Relaxation rate of a birth–death process with pairwise autocatalysis

A count n = 0, 1, 2, … rises by one at rate b(n) = 0.5 + 4n + 0.5n(n − 1) (inflow + division + pairwise autocatalysis) and falls by one at rate d(n) = n(n + 2) + 2 min(n, 2) (recombination with an excess partner + service). Bound the generator's gap Δ, with no cut-off on n.

Bounds are rounded outwards (lower ones down, upper ones up), and the constant B in Hardy's inequality is rounded up. Percentages come from the printed bounds.

For any observable f, the differences f(n+1) − f(n) decay under a tridiagonal matrix whose row n is −d(n), a(n) = b(n) + d(n+1), −b(n+1). Constants drop out, so its lowest level is Δ. A positive trial vector with successive ratios v(n) gives Chen's Barta-type bound Δ ≥ inf κ(n), κ = a(n) − d(n)/v(n−1) − b(n+1)v(n).
With v = 1, κ = n − 1 for n ≥ 2, and runs 1, 2, 1, 2, 3, 4, …. Its least value is at n = 0, so Δ ≥ 1.

From π(n+1)/π(n) = b(n)/d(n+1), the equilibrium π runs 0.8466, 0.0847, 0.0317, 0.0159, 0.0088, 0.0051, 0.0030, …, with median 0. Hardy's inequality gives Δ ≥ 1/(4B), where B is the largest product of a tail's probability and the resistance Σ1/(πb) between it and the median. From the unrounded π, the largest is 0.1534 × 2.362 for n ≥ 1. So Δ ≥ 1/(4 × 0.363) ≥ 0.688.

To force κ ≥ x, take p(n) = b(n+1)v(n) from the pivots p(n) = a(n) − x − b(n)d(n)/p(n−1):
n | b | d | a | p at x = 1.96, rounded down | at 1.97, up
0 | 0.5 | 0 | 5.5 | 3.54 | 3.53
1 | 4.5 | 5 | 16.5 | 8.184 | 8.1561
2 | 9.5 | 12 | 28.5 | 12.61 | 12.553
3 | 15.5 | 19 | 43.5 | 18.185 | 18.07
4 | 22.5 | 28 | 61.5 | 24.896 | 24.666
5 | 30.5 | 39 | 82.5 | 32.761 | 32.306
6 | 39.5 | 52 | 106.5 | 41.843 | 40.951
7 | 49.5 | 67 | 133.5 | 52.279 | 50.543
8 | 60.5 | 84 | 163.5 | 64.33 | 60.982
9 | 72.5 | 103 | 196.5 | 78.458 | 72.076
10 | 85.5 | 124 | 232.5 | 95.41 | 83.436
11 | 99.5 | 147 | 271.5 | 116.23 | 94.228
12 | 114.5 | 172 | 313.5 | – | 102.53
13 | 130.5 | 199 | 358.5 | – | 103.25
14 | 147.5 | 228 | 406.5 | – | 78.816
15 | 165.5 | 259 | 457.5 | – | −88.325
As p(11) ≥ b(12), continue with v = 1. Then κ(12 + j) − 1.96 ≥ j + 9.04 ≥ 0, so Δ ≥ 1.96. The pivot −88.325 shows that a finite block has a level at or below 1.97, so Δ ≤ 1.97.

The same two tests, with x optimized:
pivots kept | tail v | Δ ≥ | Δ ≤ | width over the best upper bound | seconds
3 | 1 | 1.33 | 3.01 | 85% | 0.03
7 | 1 | 1.83 | 2.14 | 16% | 0.02
10 | 1 | 1.945 | 2.008 | 3.2% | 0.02
14 | 1 | 1.9659 | 1.9730 | 0.36% | 0.02
17 | 1 | 1.96754 | 1.9689 | 0.069% | 0.03
21 | 1 | 1.96781 | 1.96794 | 0.0066% | 0.02
24 | 1 | 1.96783 | 1.96786 | 0.0015% | 0.03

So 1.96783 ≤ Δ ≤ 1.96786, a width of 0.0015% of the upper bound. Hardy reaches 35% of that bound, and v = 1 reaches 51%. The test function n has ⟨b⟩/Var n ≈ 2.10/0.945, about 1.13 times that bound (uncertified).